The ground-state spin of Mn₁₅ as a ring of 5 diamonds

All 15 sites are Mn²⁺ (s = 5/2). H = Σ J Sᵢ·Sⱼ over 25 bonds (model values, cm⁻¹):
J = 4 on 1–2, 1–3, 1–14, 1–15, 2–4, 3–4, 4–5, 4–6, 5–7, 6–7, 7–8, 7–9, 8–10, 9–10, 10–11, 10–12, 11–13, 12–13, 13–14, 13–15
J = 3 on 2–3, 5–6, 8–9, 11–12, 14–15
Without diagonalizing, which total spin from 1/2 to 75/2 has the least energy E(S)? M is the total Sᶻ.

Bounds, including those in the coupled state's steps, are rounded outwards (lower ones down, upper ones up). Differences and the percentage come from the printed bounds.

Lieb–Mattis fails on the loop 1–2–3–1, with its 3 antiferromagnetic bonds. A best collinear state turns 2, 3, 5, 6, 8, 9, 11, 12, 14, 15 down and frustrates 2–3, 5–6, 8–9, 11–12, 14–15, for an energy −593.75 + 2×93.75 = −406.25 and |M| = 25/2.

S(A) sums the spins on the sites A, and a ⊗ b → c gives the sizes of two spins and of their sum. In a coupled state Sᵢ acts as gᵢS(A) (projection theorem), with g = 1 at first. Joining A to B adds the energy K times the product S(A)·S(B), where K = Σ J gᵢgⱼ over the bonds between them:
  Align S(2,3,5,6) to 10: g = 1/4, inner bonds 2×3×6.25 = 37.5.
  Align S(7,13) to 5: g = 1/2.
  Align S(8,9,11,12) to 10: g = 1/4, inner bonds 2×3×6.25 = 37.5.
  Align S(14,15) to 5: g = 1/2, inner bonds 3×6.25 = 18.75.
  S(2,3,5,6) with S₄, 10 ⊗ 5/2 → 15/2: product (63.75 − 110 − 8.75)/2 = −27.5, K = 4×4×(1/4) = 4, energy −110; g scales by (110 − 27.5)/63.75 = 22/17 and −5/17.
  S(2…6) with S(14,15), 15/2 ⊗ 5 → 25/2: product (168.75 − 63.75 − 30)/2 = 37.5, K = 0, energy 0; g scales by (63.75 + 37.5)/168.75 = 3/5 and 2/5.
  S₁ with S(2…6,14,15), 5/2 ⊗ 25/2 → 10: product (110 − 8.75 − 168.75)/2 = −33.75, K = 2×4×(33/170) + 2×4×(1/5) = 268/85, energy −1809/17; g scales by (8.75 − 33.75)/110 = −5/22 and 27/22.
  S(8,9,11,12) with S₁₀, 10 ⊗ 5/2 → 15/2: product (63.75 − 110 − 8.75)/2 = −27.5, K = 4×4×(1/4) = 4, energy −110; g scales by (110 − 27.5)/63.75 = 22/17 and −5/17.
  S(1…6,14,15) with S(8…12), 10 ⊗ 15/2 → 35/2: product (323.75 − 110 − 63.75)/2 = 75, K = 0, energy 0; g scales by (110 + 75)/323.75 = 4/7 and 3/7.
  S(1…6,8…12,14,15) with S(7,13), 35/2 ⊗ 5 → 25/2: product (168.75 − 323.75 − 30)/2 = −92.5, K = 2×4×(81/595)×(1/2) + 4×4×(33/238)×(1/2) + 2×4×(54/385)×(1/2) > 2.21482, energy < −204.870.
So min E ≤ 2×37.5 + 18.75 − 2×110 − 1809/17 − 204.870 < −437.53, with S = 25/2. A matrix-product state certifies E(25/2) ≤ −450.48. Any sector with a lower bound above that is out.

Split H − 28M into solvable pieces and their symmetry images, whose minima add up to a lower bound. M′ is a piece's own M:
  −S₂·S₃ is least at 5/2 ⊗ 5/2 → 5: −6.25; likewise S₅·S₆, S₈·S₉, S₁₁·S₁₂ and S₁₄·S₁₅
  2 S₁·S(2,3) − 7M′ is least at 5/2 ⊗ 5 → 5/2: 2×(−15) − 7×(5/2) = −47.5 [10 images]
  S(1,2,3)² − 7M′ is least at spin 5/2: 8.75 − 7×(5/2) = −8.75 [10 images]
Bonds in several pieces get their full J: 2×2 = 4 on 1–2; 2×2 − 1 = 3 on 2–3 (and bonds equivalent by symmetry). The pieces' fields total 4×7 = 28 on every site. Subtract the squares' s(s+1) terms, 262.5. The sum is −5×6.25 − 10×47.5 − 10×8.75 − 262.5 = −856.25, so at M = S, E(S) ≥ −856.25 + 28S. That reaches −450.48 at S ≈ 14.49, and excludes S ≥ 29/2.

A moment bound minimizes ⟨H⟩ requiring only ⟨O†O⟩ ≥ 0 for spin polynomials O of a given degree (at degree 3, scalars and vectors on connected sites), and that S² acts as S(S+1) in the moments used. Optimality adds two facts about a sector's lowest state: ⟨[H, Sᵢ·Sⱼ×Sₖ]⟩ = 0, and ⟨[O, [H, O]]⟩ ≥ 0 for O = Σ c Sᵢ·Sⱼ. Certified bounds on E(S) (costs are for S = 25/2), with a dash where one wasn't run:
S | multiplets | degree 1 (8 moments, <0.1 s) ≥ | degree 2 (184, 0.1 s) ≥ | + optimality (184, 0.2 s) ≥ | + degree 3 (464, 0.8 s) ≥ | trial ≤
1/2 | 6.1×10⁸ | −438.17 | – | – | – | –
3/2 | 1.2×10⁹ | −445.30 | – | – | – | –
5/2 | 1.7×10⁹ | −456.76 | −383.85 | – | – | –
7/2 | 2.1×10⁹ | −469.60 | −393.03 | – | – | –
9/2 | 2.3×10⁹ | −481.79 | −401.98 | – | – | –
11/2 | 2.5×10⁹ | −493.34 | −410.30 | – | – | –
13/2 | 2.5×10⁹ | −504.27 | −418.01 | – | – | –
15/2 | 2.5×10⁹ | −514.60 | −425.09 | – | – | –
17/2 | 2.3×10⁹ | −524.31 | −431.55 | – | – | –
19/2 | 2.1×10⁹ | −533.42 | −437.37 | – | – | –
21/2 | 1.8×10⁹ | −541.93 | −442.57 | – | – | –
23/2 | 1.5×10⁹ | −549.83 | −447.11 | −446.96 | −446.50 | −445.24
25/2 | 1.3×10⁹ | −557.14 | −450.84 | −450.77 | −450.51 | −450.48
27/2 | 1.0×10⁹ | −563.84 | −429.20 | −428.83 | −427.91 | −427.60
29/2 | 7.7×10⁸ | −563.96 | −405.26 | – | – | –
The spins not listed are already excluded.

Degree 1 removes S = 1/2 and 3/2; degree 2 removes S = 5/2 to 23/2 and 27/2. E(25/2) is enclosed to 0.03 cm⁻¹ (0.0067% of 450.48). So the ground state has S = 25/2, as the collinear state suggests. The lowest level of another spin lies between −446.5 + 450.48 = 3.98 and −445.24 + 450.51 = 5.27 cm⁻¹ higher.

Uncertified mean ⟨Sᶻᵢ⟩ at M = S = 25/2 in the last relaxation (trial state in brackets): −2.21 (−2.21) on {1,4,7,10,13}, 2.35 (2.35) on {2,3,5,6,8,9,11,12,14,15}. Over all sites they add up to M, apart from rounding.